Weighted clusters for the spin-1/2 Heisenberg model on a bond-depleted pyrochlore lattice, J = (0.5, 0.3, −1, 0.3)

Spins 1/2 sit on an infinite pyrochlore lattice with 1/3 of its bonds removed. Its 3D cell has eight sites (A1, A2, B1, B2, C1 to C4), and C1(0,1,0) is C1 shifted by (0,1,0) cells. Each cell's 16 bonds form four symmetry classes:
class 1, J₁ = 0.5: B1–C2, B1–C4, B2–C1, B2–C3 (making three-site paths)
class 2, J₂ = 0.3: A1–C1(0,1,0), A1–C2(1,−1,0), A2–C3(0,0,1), A2–C4(−1,1,0) (making three-site paths)
class 3, J₃ = −1: A1–C1, A1–C2, A2–C3(0,1,1), A2–C4 (making three-site paths)
class 4, J₄ = 0.3: A1–B1, A1–B2, A2–B1, A2–B2(0,1,1) (making chains)
H = Σ J Sᵢ·Sⱼ counts each bond once, with ħ = 1. Bound the ground-state energy per site, e.

Bounds are rounded outwards (lower ones down, upper ones up). Unless stated otherwise, gaps and percentages come from the printed numbers.

Let c₁, c₂, c₃, c₄ be the means of ⟨S·S⟩ over each class. Then e = 0.25 c₁ + 0.15 c₂ − 0.5 c₃ + 0.15 c₄. Adding angular momenta shows −c₃ ≥ −1/4 on a bond, 2c₁ ≥ −1 on a two-arm star (B1, C2, C4), 2c₂ + c₄ ≥ −5/4 on a three-arm star (A1, B1, C1(0,1,0), C2(1,−1,0)) and 2c₁ + c₄ ≥ −5/4 on a three-arm star (B1, A1, C2, C4). Multiplying by 0.5, 0.05, 0.075 and 0.075 and summing gives e ≥ −0.3625.

Any state bounds e from above. These repeat a unit along the given cell vectors, perhaps with commuting or disjoint gates on top, so that interval arithmetic can evaluate them on the infinite lattice.
optimized unit | repeated by | e ≤
16 unentangled spins | (1,0,0) (1,−1,1) (1,−2,0) | −0.2625 + 10⁻⁶
16 spins with 32 commuting gates exp(−iθSᶻSᶻ), one a bond, in local axes | (1,0,0) (1,−1,1) (1,−2,0) | −0.3030
one 16-site cluster | (1,0,0) (1,−1,1) (1,−2,0) | −0.2992
one 16-site cluster joined by four 4-site gates | (1,0,0) (1,−1,1) (1,−2,0) | −0.3052

For Anderson's cluster bound, spread one cell's total couplings, 2 for c₁, 1.2 for c₂, −4 for c₃ and 1.2 for c₄, over the matching terms in a cluster, to make an operator W. Averaged over its symmetry copies, ⟨W⟩ = 8e in the ground state, so e ≥ λ/8 for its lowest eigenvalue λ. The weights can be tuned, and other terms added with weights that cancel over equivalent places, since neither changes that average. These are five of 46 clusters tried with tuned weights, each the best trade-off of bound and simplicity in its size range, except V, picked as a weaker contrast:
I, C1 with its three neighbours and two further sites: C1, A1, B2, A1(0,−1,0), A2(0,−1,−1), C3
II, a triangle with five of its seven neighbours: A1, B1, C2, A2, C4, C1(0,1,0), C1, C2(1,−1,0)
III, a class-2 bond with its seven neighbours and two further sites: A1, C1(0,1,0), B1, C2, B2, C1, B2(0,1,0), A1(0,1,0), C2(1,−1,0), C4, A2
IV, a class-2 bond with its seven neighbours and four further sites: A1, C1(0,1,0), B1, C2, B2, C1, B2(0,1,0), A1(0,1,0), C2(1,−1,0), C4, A2, C3, A2(0,−1,−1)
V, B1 with its four neighbours and eight further sites: B1, A1, A2, C2, C4, C1, C3(0,1,1), B2, B2(0,1,1), C1(0,1,0), C3(0,0,1), A1(−1,1,0), A2(1,−1,0)

The table has certified lower bounds on e, with the number of free weights in brackets. The gap is from a row's best bound to the best trial state's energy, relative to that energy's magnitude, 0.3052.
cluster | sites | bonds by class | equal weights | tuned weights | added pair terms | added four-site terms | gap | seconds
I | 6 | 2+1+2+2 | −0.3525 | −0.3471 (3) | −0.3466 (4) | −0.3464 (10) | 13% | <0.1
II | 8 | 2+2+3+2 | −0.3366 | −0.3349 (5) | −0.3337 (8) | −0.3336 (20) | 9.3% | 0.1
III | 11 | 4+2+4+4 | −0.3491 | −0.3281 (10) | −0.3262 (16) | not run | 6.9% | 0.4
IV | 13 | 5+2+5+5 | −0.3378 | −0.3243 (13) | −0.3222 (35) | not run | 5.6% | 5
V | 13 | 4+4+4+4 | −0.3520 | −0.3306 (4) | −0.3298 (5) | not run | 8.1% | 1
On IV, tuned weights close 41% of the gap from −0.3378 and added pair terms 6.4%. The 11 sites of III beat the 13 of V by 0.0036.

Number the sites of IV from 1 to 13. Each row's terms share its weight evenly.
for | terms | equal weight | mean in a ground state of that W | tuned weight
c₁ | 2–7 | 0.4 | −0.463 | 0.41
c₁ | 3–4 | 0.4 | −0.405 | 0.45
c₁ | 3–10 | 0.4 | −0.435 | 0.36
c₁ | 5–6 | 0.4 | −0.405 | 0.44
c₁ | 5–12 | 0.4 | −0.435 | 0.34
c₂ | 1–2 | 0.6 | −0.338 | 0.79
c₂ | 1–9 | 0.6 | −0.485 | 0.41
c₃ | 1–4 | −0.8 | 0.224 | −1.17
c₃ | 1–6 | −0.8 | 0.224 | −1.21
c₃ | 2–8 | −0.8 | 0.245 | −1.82
c₃ | 10–11 | −0.8 | 0.248 | 0.1
c₃ | 12–13 | −0.8 | 0.248 | 0.1
c₄ | 1–3 | 0.24 | −0.219 | 0.48
c₄ | 1–5 | 0.24 | −0.219 | 0.47
c₄ | 3–11 | 0.24 | −0.360 | 0.25
c₄ | 5–13 | 0.24 | −0.360 | 0.24
c₄ | 7–8 | 0.24 | −0.511 | −0.24
Equal weights let c₄ be −0.511 on 7–8 but −0.219 on the equivalent 1–5. Tuning gives these two terms the weights −0.24 and 0.47, and both means become −0.293 in a mixture of the tuned W's lowest states. For total Sᶻ = 1/2, 3/2, 5/2, 7/2, 9/2, W's lowest levels are −2.5940, −2.5940, −2.5050, −2.3277, −1.8922, and no other sector goes below the least of them. With these rounded weights, interval Cholesky factorization proves W ≥ −2.5940, so e ≥ −0.3243.

That optimum still tells apart operators that the lattice makes equivalent. Added terms equalize the sets (a), (b) and (c) in turn, each the best of up to four tried, using four of the 22 further free weights.
set | added terms | mean just before its turn | weight
(a) | S·S on 2–6 | −0.279 | 0.143
(a) | S·S on 4–9 | −0.328 | −0.143
(b) | S·S on 2–13 | −0.217 | 0.028
(b) | S·S on 8–12 | −0.306 | −0.029
(b) | S·S on 9–11 | −0.236 | 0.001
(c) | S·S on 2–10 | −0.235 | 0.032
(c) | S·S on 9–12 | −0.302 | −0.032
The 17 earlier weights are now 0.416, 0.35, 0.263, 0.53, 0.441, 0.765, 0.435, −1.952, −0.775, −1.485, 0.047, 0.165, 0.326, 0.606, 0.178, 0.291, −0.201. With this rounding, W ≥ −2.5885, so e ≥ −0.3236, a gain of 0.0007. With unrounded weights, the three steps bring 50%, 32% and 18% of the gain. The table's −0.3222 comes from a separate certificate, with all 35 free weights tuned to seven decimals.

The best lower bound is the table's entry for IV with added pair terms, whose certificate isn't printed. So −0.3222 ≤ e ≤ −0.3052, which is 0.0427 to 0.0597 below the unentangled state's −0.2625. Quantum Monte Carlo on 1152 sites at temperature 1/40 gives an uncertified −0.3089 ± 0.0001, 78% of the way from the lower bound to the upper.
uncertified mean | optimum of cluster IV | best trial state | difference × coefficient in e
c₁ | −0.4154 | −0.4150 | 0.0001
c₂ | −0.3633 | −0.2635 | 0.0150
c₃ | 0.2391 | 0.2353 | 0.0019
c₄ | −0.2950 | −0.2959 | −0.0001
The last column adds up to 0.0169, which differs from cluster IV's gap of 0.0170 owing to rounding.

Retuning cluster IV, without added terms, at other values of J₄ gives these bounds, beside its uncertified means:
J₄ | e ≥ | c₁ | c₂ | c₃ | c₄
−0.3 | −0.2554 | −0.48 | −0.41 | 0.19 | −0.15
−0.1 | −0.2733 | −0.47 | −0.40 | 0.21 | −0.21
0.1 | −0.2967 | −0.44 | −0.39 | 0.23 | −0.26
0.5 | −0.3551 | −0.40 | −0.36 | 0.24 | −0.32
0.7 | −0.3883 | −0.38 | −0.35 | 0.24 | −0.34
1.1 | −0.4600 | −0.34 | −0.33 | 0.24 | −0.37
Used as a trial state at another J₄, the original ground state has energy e + (0.5 c₄)(J₄ − 0.3), which can't be below that row's bound. Since e ≤ −0.3052, J₄ = 1.1 gives c₄ ≥ (−0.4600 + 0.3052)/0.4 ≥ −0.387 and J₄ = −0.3 gives c₄ ≤ (−0.2554 + 0.3052)/(−0.3) ≤ −0.166.